Bounds on ground-state correlations in the Hubbard model on the dimerized chain at n = 3/4

Spin-½ electrons move on an infinite one-dimensional lattice with sites A and B in each cell. Each cell's bonds, with the far end's cell offset in brackets, are of two types:
  α (strong): A–B, with t = 1
  β (weak): B–A(1), with t = 0.3
Each site has two bonds.

  H = −Σ_bonds t T_ij + Σ_sites U d_i,

with T_ij = Σ_σ (c†_iσ c_jσ + h.c.), n_i = n_i↑ + n_i↓ and d_i = n_i↑ n_i↓. Here U = 3. There are n = 3/4 electrons per site, or 3/2 per cell, and e is the ground-state energy per site. What can be proved about ⟨d(A0)⟩ and ⟨S(A0)·S(B0)⟩, with S_i the spin at i, and about other local means, in any ground state averaged over the translations and point symmetries of H? Sites are named by position, so B1 is site B of cell 1.

Bounds and proved ranges are rounded outwards (lower ends down, upper ends up), and a tiny safety margin can shift even round values. Percentages and ratios come from the printed numbers.

Averaging also over spin rotations changes none of the means bounded here. The state's expectation values (moments) have the given density, and obey four more kinds of constraint. Minimizing and maximizing a mean over all symmetric moments that do so is a semidefinite program, whose dual certifies the range.

Positivity: ⟨O†O⟩ ≥ 0 for every O on one bond, and for all linear combinations of the following. Operators are taken from windows: those of radius 0 to 5, counted in bonds, around the site A0 hold 1, 3, 5, 7, 9 and 11 sites. The largest supplies c_i; b_i. That of radius 3 supplies S_i; {n_i, n_i²}; c_i c_i; c†_i c_j; c_i c_j; ñ_i c_j; S_i c_j; c†_i c_j c_j; S_i S_j; S_i c_l. Here a pair i, j is a bond; l is two bonds from i; ñ_i = n_i − 1; b_iσ = (2n_i,−σ − 1)c_iσ. Adjoints and all spin components are included. These involve 755 moments and give e ≥ −0.5785.

Energy: a ground state lies below every trial state. Uncorrelated sites, filled at random so as to minimize just the on-site terms, have energy 0. A Hartree–Fock state in a quadrupled cell (local spins up to 0.32, hardly any net spin, densities that differ by up to 0.33 on equivalent sites) gives e ≤ −0.4629. Matrix-product states of bond dimension 16, 40 and 100 give e ≤ −0.5659, −0.5671 and −0.5674. So the moments' energy is held below −0.5674.

Stationarity: ⟨[H, O]⟩ = 0 for every number-conserving O. A search among O of low degree gave 34 independent equations with no new moments, raising the bound to −0.5778. Examples follow. We write P_ij = c†_i↑ c†_i↓ c_j↓ c_j↑ + h.c., X_ij = Σ_σ (c†_iσ c_jσ + h.c.) n_i,−σ, Y_ij = Σ_σ (c†_iσ c_jσ + h.c.)(n_i,−σ − n_j,−σ)², S_ij = ½ c†_i σ c_j + h.c. (σ being the Pauli matrices) and R_kij = c†_k↑ c†_k↓ (c_i↓ c_j↑ + c_j↓ c_i↑) + h.c.
O = Σ_σ n_i,−σ c†_iσ c_jσ − h.c., with i = B0, j = A0, gives after merging equivalent terms
  4⟨d(A0)⟩ − ⟨n(A0) n(B0)⟩ + 4⟨S(A0)·S(B0)⟩ + 2⟨P(A0,B0)⟩ + 1.5⟨Y(A0,B0)⟩ + 0.3⟨X(A0,A1)⟩ − 0.15⟨n(B0) T(A0,A1)⟩ + 0.6⟨S(B0)·S(A0,A1)⟩ + 0.3⟨R(B0,A0,A1)⟩ = 0.
From the best trial state's unrounded means these terms are about 0.21452, −0.40768, −1.13572, 0.20484, 1.19357, 0.03508, −0.02194, −0.13243 and 0.04966, with sum −0.00010. Without stationarity, the moments found at the lowest and highest ⟨d(A0)⟩ make it −0.46 and 0.44.
O = Σ_σ n_i,−σ c†_iσ c_jσ − h.c., with i = A1, j = B0, gives after merging equivalent terms
  1.2⟨d(A0)⟩ + ⟨X(A1,A0)⟩ − 0.3⟨n(B0) n(A1)⟩ + 1.2⟨S(B0)·S(A1)⟩ + 0.6⟨P(B0,A1)⟩ + 1.5⟨Y(B0,A1)⟩ − 0.5⟨n(A1) T(B0,B1)⟩ + 2⟨S(A1)·S(B0,B1)⟩ + ⟨R(A1,B0,B1)⟩ = 0.
From the best trial state's unrounded means these terms are about 0.06, 0.11, −0.16, −0.09, 0.01, 0.41, −0.07, −0.44 and 0.17, which cancel to two decimals. Without stationarity, the moments found at the lowest and highest ⟨d(A0)⟩ make it −0.18 and 0.17.

Stability: the state is a ground state of H − μN for some chemical potential μ, so ⟨O†[H − μN, O]⟩ ≥ 0. This is imposed for linear combinations of one-site operators from the window of radius 3. Since μ is unknown, they have to conserve N. For Hermitian O it is the sum rule ⟨[O, [H, O]]⟩ ≥ 0:
  O = d(A1) gives ⟨X(A1,B1)⟩ + 0.3⟨X(B0,A1)⟩ ≥ 0;
  O = n(A1) gives ⟨T(A1,B1)⟩ + 0.3⟨T(B0,A1)⟩ ≥ 0.

The table has the proved ranges as constraints are added, and then as some are weakened again.
constraints | ⟨d(A0)⟩ | ⟨S(A0)·S(B0)⟩ | seconds
single bonds and energy | 0.0120 to 0.1359 | −0.478 to −0.084 | 0.1
positivity and energy | 0.0336 to 0.0715 | −0.318 to −0.219 | 4
+ stationarity | 0.0477 to 0.0577 | −0.303 to −0.244 | 4
+ stability | 0.0477 to 0.0577 | −0.303 to −0.244 | 4
all four, with the mean-field ceiling −0.4629 | 0.0249 to 0.0840 | −0.400 to −0.052 | 3
no energy ceiling | 0.0000 to 0.3751 | −0.444 to 0.188 | 3
no energy ceiling and no stability | 0.0000 to 0.3751 | −0.444 to 0.188 | 3
For ⟨d(A0)⟩, stationarity narrows the range by 74%. With no ceiling it is 38 times as wide. For ⟨S(A0)·S(B0)⟩, stationarity narrows the range by 40%. With no ceiling it is 11 times as wide.

With all constraints, the proved ranges are these, beside uncertified values.
mean | bonds apart | proved range | best trial state | mean field
⟨d(A0)⟩ | 0 | 0.0477 to 0.0577 | 0.0536 | 0.0754
⟨T(B0,A1)⟩ | 1 | 0.513 to 0.750 | 0.597 | 0.546
⟨T(A0,B0)⟩ | 1 | 1.208 to 1.307 | 1.278 | 1.215
⟨T(A0,A1)⟩ | 2 | 0.258 to 0.432 | 0.358 | 0.259
⟨T(B0,A2)⟩ | 3 | −0.410 to 0.100 | −0.190 | −0.062
⟨S(A0)·S(B0)⟩ | 1 | −0.303 to −0.244 | −0.284 | −0.157
⟨S(B0)·S(A1)⟩ | 1 | −0.161 to 0.011 | −0.075 | −0.090
⟨S(A0)·S(A1)⟩ | 2 | −0.098 to 0.038 | −0.024 | −0.005
⟨S(A0)·S(B1)⟩ | 3 | −0.112 to 0.133 | 0.017 | 0.067
⟨S(B0)·S(A2)⟩ | 3 | −0.196 to 0.202 | −0.011 | 0.029
⟨n(B0) n(A1)⟩ | 1 | 0.461 to 0.582 | 0.522 | 0.485
⟨n(A0) n(B0)⟩ | 1 | 0.391 to 0.433 | 0.408 | 0.360
⟨n(A0) n(A1)⟩ | 2 | 0.475 to 0.608 | 0.541 | 0.524
⟨P(A0,B0)⟩ | 1 | 0.090 to 0.110 | 0.102 | 0.142
⟨P(B0,A1)⟩ | 1 | −0.004 to 0.037 | 0.016 | 0.024
⟨P(A0,A1)⟩ | 2 | −0.018 to 0.027 | 0.003 | 0.005

The sign of the spin correlation is antiferromagnetic for ⟨S(A0)·S(B0)⟩, and left open for ⟨S(B0)·S(A1)⟩, ⟨S(A0)·S(A1)⟩, ⟨S(A0)·S(B1)⟩ and ⟨S(B0)·S(A2)⟩. The ranges prove, for instance, ⟨T(A0,B0)⟩ > ⟨T(B0,A1)⟩, ⟨S(B0)·S(A1)⟩ > ⟨S(A0)·S(B0)⟩, ⟨n(B0) n(A1)⟩ > ⟨n(A0) n(B0)⟩ and ⟨P(A0,B0)⟩ > ⟨P(B0,A1)⟩. They exclude the mean-field value of ⟨d(A0)⟩, ⟨S(A0)·S(B0)⟩, ⟨n(A0) n(B0)⟩ and ⟨P(A0,B0)⟩. The energy itself is known to 1.8% of the 0.5674 gained over the uncorrelated sites: −0.5778 ≤ e ≤ −0.5674.